Weighted Anderson clusters for a spin-1 Heisenberg strip with three sites, one triangle and one pentagon per cell

Each cell n ∈ ℤ has spins aₙ, bₙ and cₙ of length 1 (ħ = 1), and

H = Σₙ [aₙ·bₙ + 2 aₙ·aₙ₊₁ + 0.5 aₙ·bₙ₊₁ + bₙ·cₙ + cₙ·aₙ₊₂].

Bound the ground-state energy per cell, e, by sharing each coupling among its copies in a finite cluster, equally and then optimally.

Gaps come from the printed, rounded bounds.

If the translates of K add up to H, then e is at least K's lowest level. All bounds are verified and rounded outwards. On the consecutive sites c₁, a₂, b₂, c₂, a₃, b₃ (written c₁…b₃), equal shares give

K = (1/2) (a₂·b₂ + a₃·b₃ + a₂·b₃) + 2 a₂·a₃ + b₂·c₂ + c₁·a₃.

The lowest sectors of K begin at −6.959 for total spin 0 (15 multiplets), −6.955 for 1 (36), −6.810 for 2 (40) and −5.578 for 3 (29). So e ≥ −6.959.

The lowest multiplet has ⟨a₂·b₂⟩ = −0.65 and ⟨a₃·b₃⟩ = 0.95. To first order, moving part of a positive coupling to a copy with a higher mean raises the level. Optimizing and rounding gives

K = 0.3 a₂·b₂ + 0.7 a₃·b₃ + 2 a₂·a₃ + 0.5 a₂·b₃ + b₂·c₂ + c₁·a₃.

The lowest sectors of K begin at −6.662 for total spin 0, −6.787 for 1, −6.8212 for 2 and −5.686 for 3. So e ≥ −6.822. This cluster's −6.812 in the table below uses the shares before rounding.

Matrix-product states of bond dimension χ give e ≤ −4.268 (χ = 2), −4.903 (χ = 4), −5.027 (χ = 8), −5.081 (χ = 16), −5.113 (χ = 32) and −5.122 (χ = 48). For 6 of the 8 clusters tried, picked by their results, the table has the lower bound with equal shares, that level's total spin, and the bound with optimized shares. A gap is the distance to −5.122 as a fraction of |e| ≈ 5.122.

cluster | spins | states | equal shares | total spin | gap | optimized | gap | time
c₁…b₃ | 6 | 729 | −6.959 | 0 | 36% | −6.812 | 33% | 0.04 s
a₁…a₃ | 7 | 2187 | −6.417 | 0 | 25% | −6.077 | 19% | 0.1 s
b₁…b₃ | 7 | 2187 | −6.797 | 1 | 33% | −6.659 | 30% | 0.08 s
c₁…c₃ | 7 | 2187 | −6.977 | 1 | 36% | −6.805 | 33% | 0.1 s
a₁…b₃ | 8 | 6561 | −6.179 | 1 | 21% | −5.903 | 15% | 0.3 s
c₁…b₄ | 9 | 19683 | −5.951 | 1 | 16% | −5.725 | 12% | 1 s

So −5.725 ≤ e ≤ −5.122. The lower bound comes from the row c₁…b₄, by a separate certificate that is not printed. On a₁…a₃ optimizing gains 0.340. With the rest kept equal, reweighting aₙ·bₙ and bₙ·cₙ alone recovers 87% of the unrounded gain; aₙ·aₙ₊₁ alone, 2% (separate gains need not add up).

On c₁…b₄, the rounded shares below, listed from left to right, prove e ≥ −5.727. This cluster's −5.725 in the table above uses the shares before rounding. At the optimum, some state of the lowest level gives all copies of a term one mean. The means are uncertified.

term | copies' means at equal shares | new shares | common mean at the optimum | trial state
aₙ·bₙ | −0.95, −0.23, −1.16 | 0.35, 0.42, 0.23 | −0.557 | −0.046
aₙ·aₙ₊₁ | −1.37, −1.11 | 0.97, 1.03 | −1.238 | −1.262
aₙ·bₙ₊₁ | −0.06, 0.43 | 0.27, 0.23 | −0.088 | −0.082
bₙ·cₙ | −1.31, −1.96 | 0.94, 0.06 | −1.656 | −1.885
cₙ·aₙ₊₂ | −1.16, −1.13 | 0.4, 0.6 | −0.991 | −0.627

With coupling J on aₙ·bₙ, bₙ·cₙ and cₙ·aₙ₊₂, the cluster c₁…b₃ has these rounded best shares. The upper bounds use χ ≤ 16.

J | equal-share bound | shares of aₙ·bₙ | e ≥ | e ≤
0.25 | −4.803 | −0.25, 0.5 | −4.604 | −3.525
0.5 | −5.480 | 0, 0.5 | −5.230 | −3.983
1.5 | −8.769 | 0.7, 0.8 | −8.768 | −6.736
2 | −10.851 | 1, 1 | −10.851 | −8.650